Forces and potentials from energy bounds for ¹A′ and ³A′ in LiHeH⁴⁺ (isosceles triangle with apex angle 120°, R = 2 bohr)

Two electrons move in the continuum around fixed nuclei: Li and H are each a distance R from He, at an angle of 120°, where R = 2. In atomic units Ĥ = h₁ + h₂ + 1/r₁₂, with h = −∇²/2 − 3/r_Li − 2/r_He − 1/r_H. Energies omit the nuclear repulsion, 2/2 + 6/2 + 3/3.464 ≈ 4.866. The point group is Cs, with Li at (1.20, 0, 0), He at (−0.74, −0.48, 0) and H at (−2.13, 0.96, 0). In each of the sectors ¹A′ (totally symmetric) and ³A′, the levels are E₀ ≤ E₁ ≤ …, with each multiplet counted once. What does an enclosure of E₀ prove about the exact state?

Bounds are rounded outwards (lower ones and ρ down, upper ones up), and the factor 2λ + 2c − s is rounded up. Relative widths come from the printed numbers.

Certified lower bounds on the levels of h include −5.804 (1a′), −4.013 (2a′), −2.475 (3a′) and −2.331 (4a′). Their sums bound the levels of Ĥ, as the repulsion is positive. Bazley's projection, 1/r₁₂ ≥ (Q r₁₂ Q)⁻¹ with Q spanned by the pairs of 41 orbitals, restores part of it:

sector | some low configurations without repulsion | Bazley's E₀ ≥ | Bazley's E₁ ≥
¹A′ | (1a′)² −11.608, 1a′ 2a′ −9.817, 1a′ 3a′ −8.279 | −10.061 | −9.244
³A′ | 1a′ 2a′ −9.817, 1a′ 3a′ −8.279, 1a′ 4a′ −8.135 | −9.297 | −7.832

A normalized ψ of K correlated Gaussians has λ = ⟨Ĥ⟩ and r = (Ĥ − λ)ψ. Even with half its kinetic energy, h is certified to stay above −11.9. So with T the electrons' kinetic energy and any s > 0, Ĥ + c ≥ (T + s)/2 for c = 23.8 + s/2. Given ρ ≤ E₁ and μ ≥ ⟨r|(Ĥ + c)⁻¹|r⟩, the weighted Temple inequality bounds λ − E₀ by ε = μ(ρ + c)/(ρ − λ). Where Bazley's bound on E₀ is closer, ε is the distance to that. The part χ of ψ orthogonal to the exact state lies above ρ and has ⟨χ|Ĥ − E₀|χ⟩ ≤ ε, so ‖χ‖² ≤ b = ε/(ρ − λ) and ⟨χ|T|χ⟩ ≤ τ = 2ε + (2λ + 2c − s)b. By hydrogen's inequality ⟨χ|1/r|χ⟩ ≤ ‖χ‖‖∇χ‖, its 1/r₁₂ is at most √(bτ), and its Σ1/r over both electrons twice that. For an operator A ≥ 0, √⟨A⟩ obeys the triangle inequality, so the exact mean lies between the two values (√⟨ψ|A|ψ⟩ ± √⟨χ|A|χ⟩)², once the larger is divided by 1 − b. Each step is rounded outwards, with μ covering the rounding of λ, and each ± has one more unit in its last digit for the rounding of the root before it.

¹A′ has ρ = −9.244, s = 5 and c = 26.3. Some smaller bases give:

K | λ | μ | ε | b | τ | √(T in ψ) ± √τ | exact T
32 | −9.9263 | 0.00139 | 0.0348 | 0.0511 | 1.49 | 2.64 ± 1.24 | [1, 16]
64 | −9.92693 | 0.000143 | 0.00358 | 0.00525 | 0.153 | 2.645 ± 0.393 | [5.0, 9.3]
128 | −9.926983 | 1.42×10⁻⁵ | 0.000355 | 0.000520 | 0.0152 | 2.645 ± 0.125 | [6.3, 7.7]

At K = 256 (52 s), λ = −9.9269881 and μ = 2.35×10⁻⁶. Rounding up, ε = 0.0000587, b = 0.0000587/0.6829881 = 8.60×10⁻⁵, τ = 2·0.0000587 + 27.75·8.60×10⁻⁵ = 0.00251 and √(bτ) = 0.000465.

A | mean in ψ | its root ± √(bound in χ) | exact mean | relative width
T | 6.99377 | 2.6446 ± 0.0502 | [6.73, 7.27] | 7.7%
1/r₁₂ | 1.46156 | 1.2089 ± 0.0217 | [1.40, 1.52] | 8.2%
Σ1/r_Li | 5.15944 | 2.2714 ± 0.0306 | [5.02, 5.30] | 5.4%
Σ1/r_He | 1.15055 | 1.0726 ± 0.0306 | [1.08, 1.22] | 12%
Σ1/r_H | 0.60289 | 0.7765 ± 0.0306 | [0.556, 0.652] | 16%

³A′ has ρ = −7.832, s = 5 and c = 26.3. Some smaller bases give:

K | λ | μ | ε | b | τ | √(T in ψ) ± √τ | exact T
32 | −9.2839 | 0.00171 | 0.0131 | 0.00903 | 0.289 | 2.574 ± 0.539 | [4.1, 9.8]
64 | −9.28467 | 0.000225 | 0.00287 | 0.00198 | 0.0633 | 2.574 ± 0.253 | [5.3, 8.1]
128 | −9.284757 | 2.22×10⁻⁵ | 0.000283 | 0.000195 | 0.00623 | 2.5737 ± 0.0791 | [6.22, 7.04]

At K = 256 (50 s), λ = −9.2847646 and μ = 2.98×10⁻⁶. Rounding up, ε = 0.0000379, b = 0.0000379/1.4527646 = 2.61×10⁻⁵, τ = 2·0.0000379 + 29.04·2.61×10⁻⁵ = 0.000834 and √(bτ) = 0.000148.

A | mean in ψ | its root ± √(bound in χ) | exact mean | relative width
T | 6.62369 | 2.5737 ± 0.0290 | [6.47, 6.78] | 4.7%
1/r₁₂ | 0.51192 | 0.7155 ± 0.0123 | [0.494, 0.530] | 7.0%
Σ1/r_Li | 3.52753 | 1.8782 ± 0.0174 | [3.46, 3.60] | 4.0%
Σ1/r_He | 2.51961 | 1.5873 ± 0.0174 | [2.46, 2.58] | 4.8%
Σ1/r_H | 0.79856 | 0.8936 ± 0.0174 | [0.767, 0.830] | 7.9%

The total energy E is E₀ ∈ [λ − ε, λ] plus the centres' own [4.8660, 4.8661]. The virial theorem gives the force on a uniform stretch, −R dE/dR = E + ⟨T⟩:

state | E | E + ⟨T⟩ | dE/dR | the frame tends to
¹A′ | [−5.0611, −5.0608] | [1.6689, 2.2092] | [−1.11, −0.83] | expand
³A′ | [−4.4189, −4.4186] | [2.0511, 2.3614] | [−1.19, −1.02] | expand

The exact means are ordered (with overlapping ones in braces) as follows.
T: {³A′, ¹A′}
1/r₁₂: ³A′ < ¹A′
Σ1/r_Li: ³A′ < ¹A′
Σ1/r_He: ¹A′ < ³A′
Σ1/r_H: ¹A′ < ³A′